Ising ring of six spins with a mode that stretches three bonds

With Pauli matrices X, Y, Z, and no cut-off on the quanta, whose energy is the unit,
H = h + a†a + gV(a + a†), g = 0.3,
h = X₁ + X₂ + X₃ + X₄ + X₅ + X₆ + 0.5(Z₁Z₂ + Z₁Z₆ + Z₂Z₃ + Z₃Z₄ + Z₄Z₅ + Z₅Z₆),
V = Z₁Z₂ + Z₃Z₄ + Z₅Z₆.
Enclose the lowest energy E.

Bounds are rounded outwards (lower ones down, upper ones up). Gaps come from the printed numbers.

h has the lowest level −6.385. With |A|² = A†A, dropping |a + gV|² leaves h − 0.09V² ≥ −6.718, where
V² = 3 + 2(Z₁Z₂Z₃Z₄ + Z₁Z₂Z₅Z₆ + Z₃Z₄Z₅Z₆).
The bound ignores the commutators
C = [h, V] = −2i(Y₁Z₂ + Z₁Y₂ + Y₃Z₄ + Z₃Y₄ + Y₅Z₆ + Z₅Y₆),
D = [V, C] = −4(X₁ + X₂ + X₃ + X₄ + X₅ + X₆),
C†C = 24 + 8(X₁X₂ + X₃X₄ + X₅X₆) + 8(Y₁Z₂Y₃Z₄ + Y₁Z₂Z₃Y₄ + Z₁Y₂Y₃Z₄ + Z₁Y₂Z₃Y₄ + Y₁Z₂Y₅Z₆ + Y₁Z₂Z₅Y₆ + Z₁Y₂Y₅Z₆ + Z₁Y₂Z₅Y₆ + Y₃Z₄Y₅Z₆ + Y₃Z₄Z₅Y₆ + Z₃Y₄Y₅Z₆ + Z₃Y₄Z₅Y₆).

Eigenstates have ⟨[H, Va]⟩ = ⟨(C − V)a − gV²⟩ = 0. Adding cg times this and its adjoint turns the square into |a + g(1 − c)V − gcC|², and leaves h − g²[(1 + c²)V² − c(1 − c)D + c²C†C]. Its lowest level, a lower bound on E for any c, is at least −6.636 at c = 0.05, −6.584 at 0.1, −6.564 at 0.15, −6.575 at 0.2 and −6.620 at 0.25 (near the best of eleven values tried, 30 ms in all). For c = 0.15 the operator is
h − 0.092025V² + 0.011475D − 0.002025C†C = −0.324675 + 0.9541(X₁ + X₂ + X₃ + X₄ + X₅ + X₆) − 0.0162(X₁X₂ + X₃X₄ + X₅X₆) + 0.5(Z₁Z₂ + Z₁Z₆ + Z₂Z₃ + Z₃Z₄ + Z₄Z₅ + Z₅Z₆) − 0.0162(Y₁Z₂Y₃Z₄ + Y₁Z₂Z₃Y₄ + Z₁Y₂Y₃Z₄ + Z₁Y₂Z₃Y₄ + Y₁Z₂Y₅Z₆ + Y₁Z₂Z₅Y₆ + Z₁Y₂Y₅Z₆ + Z₁Y₂Z₅Y₆ + Y₃Z₄Y₅Z₆ + Y₃Z₄Z₅Y₆ + Z₃Y₄Y₅Z₆ + Z₃Y₄Z₅Y₆) − 0.18405(Z₁Z₂Z₃Z₄ + Z₁Z₂Z₅Z₆ + Z₃Z₄Z₅Z₆).

The adiabatic bound works with the coordinate q = (a + a†)/2 instead. The zero-point energy of an oscillator of frequency κ gives a†a ≥ (1 − κ²)q² − (1 − κ)/2, and what is left can be minimized at each q. The lowest level of h + 0.6qV is concave in q, so it lies above its chords, and its slope is at most 1.8 in size. At q = −1.2, −1, …, 1.2 it is at least −6.223, −6.193, −6.185, −6.201, −6.239, −6.301, −6.385, −6.492, −6.619, −6.768, −6.935, −7.12, −7.322. With κ = 0.6 the worst piece is −6.267 − 0.835q + 0.64q² − 0.2, at q ≈ 0.652, so E ≥ −6.740. A finer and wider grid gives −6.738 at κ = 0.6, and a coherent state at q = 0.35 gives E ≤ −6.462.

Ritz gives −6.493 with 1 quantum, −6.5135 with 2 and −6.517068 with 4. From below, E ≥ x if every 64×64 pivot Fₙ = h + n − x − (n + 1)g²VFₙ₊₁⁻¹V is positive, where a completed square shows Fₙ ≥ n/2 for large n. With that and Ritz at 16 quanta, E is in [−6.5171133, −6.5171132] (0.1 s). Relative to the shift from h's level (≈ 0.132) the gaps are 152% (square), 36% (commutator) and 167% (adiabatic).

uncertified means | h | V² | D | C†C
lowest level at c = 0 | −6.36 | 3.94 | 21.77 | 41.91
at c = 0.15 | −6.36 | 3.96 | 21.54 | 42.86
Ritz state, with ⟨a†a⟩ ≈ 0.12 | −6.32 | 3.91 | 21.37 | 45.28

As g varies, with the lower bounds on the left:
g | square | commutator (c) | adiabatic (κ) | E | coherent state
0.075 | −6.405 | −6.395 (0.15) | −6.450 (0.93) | [−6.392, −6.391] | −6.388
0.15 | −6.465 | −6.426 (0.15) | −6.528 (0.85) | [−6.414, −6.413] | −6.399
0.225 | −6.568 | −6.480 (0.15) | −6.622 (0.75) | [−6.454, −6.453] | −6.422
0.3 | −6.718 | −6.564 (0.15) | −6.738 (0.6) | [−6.518, −6.517] | −6.462
0.45 | −7.199 | −6.878 (0.15) | −7.097 (0.3) | [−6.783, −6.782] | −6.681
0.6 | −8.012 | −7.614 (0.15) | −7.895 (0.1) | [−7.493, −7.492] | −7.421